A stack of five layers of electrons

Fermions with the Coulomb interaction fill parallel planes, each with density 1/(πr_s²) and a neutralizing background in that plane, with no tunnelling. In Hartree units, we bound the ground-state energy per particle, ε, for d = 4, 8 and 20.

Layer | Height z | Charge | r_s | Flavours | Principal masses
1 | 0 | −1 | 8 | 6 | 1
2 | d | −1 | 15 | 4 | 0.5, 4.5
3 | 2d | −1 | 15 | 4 | 5
4 | 4d | −1 | 8 | 4 | 5, 25
5 | 5d | −1 | 8 | 6 | 5

Bounds on ε are rounded outwards (lower ones down, upper ones up). Gaps and the trial's gain come from the printed numbers.

A layer with ν flavours has kinetic energy at least t = 1/(ν m r_s²), and its Fermi sea has the exchange energy −8/(3π√ν r_s), with m the masses' geometric mean and exchange reduced by the ellipse. From above, each layer is independently a sea, a polarized sea or a crystal (a polarized determinant of Gaussians on a triangular lattice). Let x be its share of the particles.

Layer | Share x | t | Exchange | Best state | Kinetic | Potential
1 | 225/803 | 0.002604 | −0.0433 | crystal | 0.0224 | −0.1179
2 | 64/803 | 0.000741 | −0.0263 | crystal | 0.00855 | −0.0649
3 | 64/803 | 0.000222 | −0.0283 | crystal | 0.00339 | −0.0700
4 | 225/803 | 0.000349 | −0.0510 | crystal | 0.00714 | −0.1313
5 | 225/803 | 0.000521 | −0.0433 | crystal | 0.0102 | −0.1301
So Σxt = 0.0011 and ε ≤ −0.104.

From below (Onsager, Lieb–Narnhofer), smear each charge of layer i, and its background, over a ball of radius Rᵢ, and let zᵢⱼ be the layers' distances. By Newton's theorem that can only lower repulsion. The smeared energy is positive, once the self-energies 3x/(5R) are added. A sheet's potential is −2πn|z|, so unsmearing the backgrounds costs xᵢ⟨|zᵢⱼ + h − h′| − zᵢⱼ⟩/r_s,j² for each ordered pair of layers, h and h′ being heights in their balls. Within a layer that's 18xR/(35r_s²). For hollow shells 3/5 and 18/35 become 1/2 and 2/3.

d = 4 | 1 | 2 | 3 | 4 | 5
R | 7.6 | 7.8 | 8.4 | 6.6 | 6.7
R/r_s | 0.95 | 0.52 | 0.56 | 0.83 | 0.84
self-energy | 0.0221 | 0.0061 | 0.0057 | 0.0255 | 0.0251
own background | 0.0171 | 0.0014 | 0.0015 | 0.0149 | 0.0151
The overlap 4–5 (6.6 + 6.7 > 4) costs 0.0068, 1–2 (7.6 + 7.8 > 4) costs 0.0029, 2–3 (7.8 + 8.4 > 4) costs 0.0009, 1–3 (7.6 + 8.4 > 8) costs 0.0005 and 3–4 (8.4 + 6.6 > 8) costs 0.0004. The remaining overlaps 2–4 and 3–5 together cost less than 0.0001. So ε ≥ 0.0011 − 0.0845 − 0.0500 − 0.0116, which certifies −0.145.

d = 8 | 1 | 2 | 3 | 4 | 5
R | 8.2 | 9.6 | 12.4 | 7.7 | 7.7
R/r_s | 1.0 | 0.64 | 0.83 | 0.96 | 0.96
self-energy | 0.0205 | 0.0050 | 0.0039 | 0.0218 | 0.0218
own background | 0.0185 | 0.0017 | 0.0023 | 0.0173 | 0.0173
The overlap 4–5 (7.7 + 7.7 > 8) costs 0.0015, 1–2 (8.2 + 9.6 > 8) costs 0.0009 and 2–3 (9.6 + 12.4 > 8) costs 0.0006. The remaining overlaps 1–3 and 3–4 together cost less than 0.0001. So ε ≥ 0.0011 − 0.0730 − 0.0571 − 0.0031, which certifies −0.133.

d = 20 | 1 | 2 | 3 | 4 | 5
R | 8.6 | 15.3 | 15.5 | 8.6 | 8.6
R/r_s | 1.1 | 1.0 | 1.0 | 1.1 | 1.1
self-energy | 0.0195 | 0.0031 | 0.0031 | 0.0195 | 0.0195
own background | 0.0194 | 0.0028 | 0.0028 | 0.0194 | 0.0194
The overlaps 1–2 and 2–3 together cost less than 0.0001. So ε ≥ 0.0011 − 0.0647 − 0.0638 − 0.0001, which certifies −0.128.

ε ≥ | d = 4 | d = 8 | d = 20
equal shells | −0.153 (R = 5.7) | −0.139 (R = 6.5) | −0.135 (R = 7.4)
unequal shells | −0.152 | −0.138 | −0.133
unequal balls | −0.145 | −0.133 | −0.128
best gap/0.105, the trial's gain over Σxt | 39% | 28% | 23%